Temple's bound for HeH₄⁵⁺ as an evenly spaced chain

Nuclei 1–5, of charges 1, 1, 1, 2, 1, are fixed on the z axis at 0, 1.5, 3, 4.5 and 6. An electron in ℝ³, at distances r₁, …, r₅ from them, has H = −½Δ − 1/r₁ − 1/r₂ − 1/r₃ − 2/r₄ − 1/r₅ in atomic units. We enclose its ground energy E from a trial function's mean ⟨H⟩ and variance σ².

Bounds are rounded outwards (lower ones down, upper ones up), and gaps come from the printed numbers. Each basis's ⟨H⟩ and Eckart's numerator are rounded up, and ρ and Eckart's denominator down.

The point group is C∞v, and no two sites are equivalent. The distances, which the sums use unrounded, are
site | to 1 | to 2 | to 3 | to 4 | to 5 | others' charge/distance, summed | ⟨H⟩ in its 1s orbital
1 | 0 | 1.5 | 3 | 4.5 | 6 | 1.61 | −2.02
2 | 1.5 | 0 | 1.5 | 3 | 4.5 | 2.22 | −2.55
3 | 3 | 1.5 | 0 | 1.5 | 3 | 2.67 | −2.91
4 | 4.5 | 3 | 1.5 | 0 | 1.5 | 1.89 | −3.88
5 | 6 | 4.5 | 3 | 1.5 | 0 | 2.06 | −2.39

The ground state has no node, so the group leaves it unchanged, and all trial functions below are invariant too. If ρ is at most the next level of that symmetry, then ⟨(H−E)(H−ρ)⟩ ≥ 0, so E ≥ ⟨H⟩ − σ²/(ρ − ⟨H⟩) once ⟨H⟩ < ρ. Birman–Schwinger with N Sturmian shells on each of the 5 sites and a bounded tail certifies these floors under the first three such levels:
N | lowest | second | third | time
2 | −5.61 | −3.87 | −3.71 | 80 ms
4 | −4.37 | −3.01 | −2.63 | 50 ms
6 | −4.08 | −2.89 | −2.41 | 80 ms
8 | −3.99 | −2.87 | −2.36 | 0.1 s
12 | −3.94 | −2.85 | −2.34 | 0.4 s
20 | −3.917 | −2.844 | −2.328 | 3.7 s
So take ρ = −2.85.

As a first trial function u, add up
e^(−4r₃²);
4e^(−0.5r₄²) + 10e^(−4r₄²);
e^(−4r₅²).
With T = −½Δ and V = T − H, normalized u has ⟨T⟩ = 1.702, ⟨V⟩ = 5.476, ‖Tu‖² = 10.52, 2⟨Tu,Vu⟩ = 33.06 and ⟨V²⟩ = 41.66. So ⟨H⟩ is in [−3.774, −3.773] and σ² = ‖Hu‖² − ⟨H⟩² ≈ 10.52 − 33.06 + 41.66 − 14.24, from unrounded integrals, is at most 4.89, which gives E ≥ −3.774 − 4.89/0.923 ≥ −9.08.

Now give each site Gaussians with exponents 0.1×2.5ʲ, j = 0–31 for s, 1–10 for p, 1–6 for d and 2–4 for f, and keep their combinations of that symmetry; the interval integrals take 22 s. Temple uses the Ritz vector, and Lehmann's bound is Temple's maximized over the basis, which grows in j or in angular momentum, whichever gives the smaller σ². The split is the percentage of σ² within 0.06 of a site, from 0.06 to 0.6, and beyond 0.6 (uncertified).
basis | size | ⟨H⟩ | σ² ≤ | split | Temple | Lehmann | its gap/(−E)
s, j≤3 | 20 | −3.741 | 4.05 | 40/53/7 | −8.29 | −6.33 | 66%
s, j≤6 | 35 | −3.901 | 2.86 | 87/12/1 | −6.63 | −5.22 | 34%
s, j≤10 | 55 | −3.906 | 0.590 | 95/2/3 | −4.47 | −4.30 | 10%
s, j≤15 | 80 | −3.9062 | 0.0866 | 67/14/19 | −3.989 | −3.983 | 2.0%
s, j≤20 | 105 | −3.9062 | 0.0356 | 21/33/46 | −3.940 | −3.936 | 0.76%
sp, j≤20 | 155 | −3.9098 | 0.0143 | 47/20/33 | −3.924 | −3.922 | 0.31%
spd, j≤20 | 185 | −3.91035 | 0.00608 | 97/1/2 | −3.9161 | −3.9158 | 0.14%
spd, j≤25 | 210 | −3.910359 | 0.000767 | 78/10/12 | −3.91109 | −3.91104 | 0.017%
spd, j≤31 | 240 | −3.910359 | 0.000209 | 20/35/45 | −3.91056 | −3.91053 | 0.0044%
spdf, j≤31 | 255 | −3.910362 | 0.000133 | 32/28/40 | −3.91049 | −3.91047 | 0.0028%
In the last row Temple's bound is 0.000133/1.06 ≈ 0.00013 under ⟨H⟩, and beats the Sturmian floor −3.917.

Raising the top exponent from 9.1×10⁶ to 8.9×10⁸ divides σ² by 7.9 and lifts Temple's bound by 0.0050, while the unrounded ⟨H⟩ moves by less than 10⁻⁹. A missing cusp costs variance in proportion to (charge × ψ)² at the site. The best ψ has |ψ| = 0.0023 at {1}, |ψ| = 0.029 at {2}, |ψ| = 0.24 at {3}, |ψ| = 1.6 at {4} and |ψ| = 0.15 at {5}, which, counting every site, predicts shares of <1%, <1%, 1%, 99% and <1%; within 0.06 of the sites, the row spd, j≤20 has <1%, <1%, 1%, 99% and <1%. In the row s, j≤6, Lehmann's vector cuts Temple's error, measured from −3.910362, 2.1-fold although only 46% of it is the wanted state; 50% is the last row's second Ritz state, at −2.84.

Leaving out some of the 255 functions moves the two unrounded bounds as follows:
left out | ⟨H⟩ rises by | Lehmann falls by
j>10 | 2.2×10⁻⁵ | 0.29
exponents up to 0.25 | 0.00017 | 0.00047
p | 0.00055 | 0.0039
d | 0.00042 | 0.0036
f | 2.5×10⁻⁶ | 5.6×10⁻⁵
those on {1} | 6.6×10⁻⁷ | 3.8×10⁻⁶
those on {2} | 5.0×10⁻⁵ | 5.2×10⁻⁵
those on {3} | 0.0033 | 0.0030
those on {4} | 0.30 | 0.30
those on {5} | 0.0013 | 0.0042

With ρ = −3.87 from N = 2, Temple's last gap would be 0.0033 in place of 0.00013. Lehmann's method with two levels under ρ = −2.33 gives E ≥ −3.91044. Its floor for the second level of this symmetry, with the second Ritz value, puts that level in [−2.841602, −2.841550], which is [1.06876, 1.06889] above E. By Eckart's inequality, at most (⟨H⟩ − E)/(ρ − E) ≤ 7.8×10⁻⁵/1.06 ≤ 7.4×10⁻⁵ of the last Ritz vector's squared norm lies outside the true state. Altogether −3.91044 ≤ E ≤ −3.910362.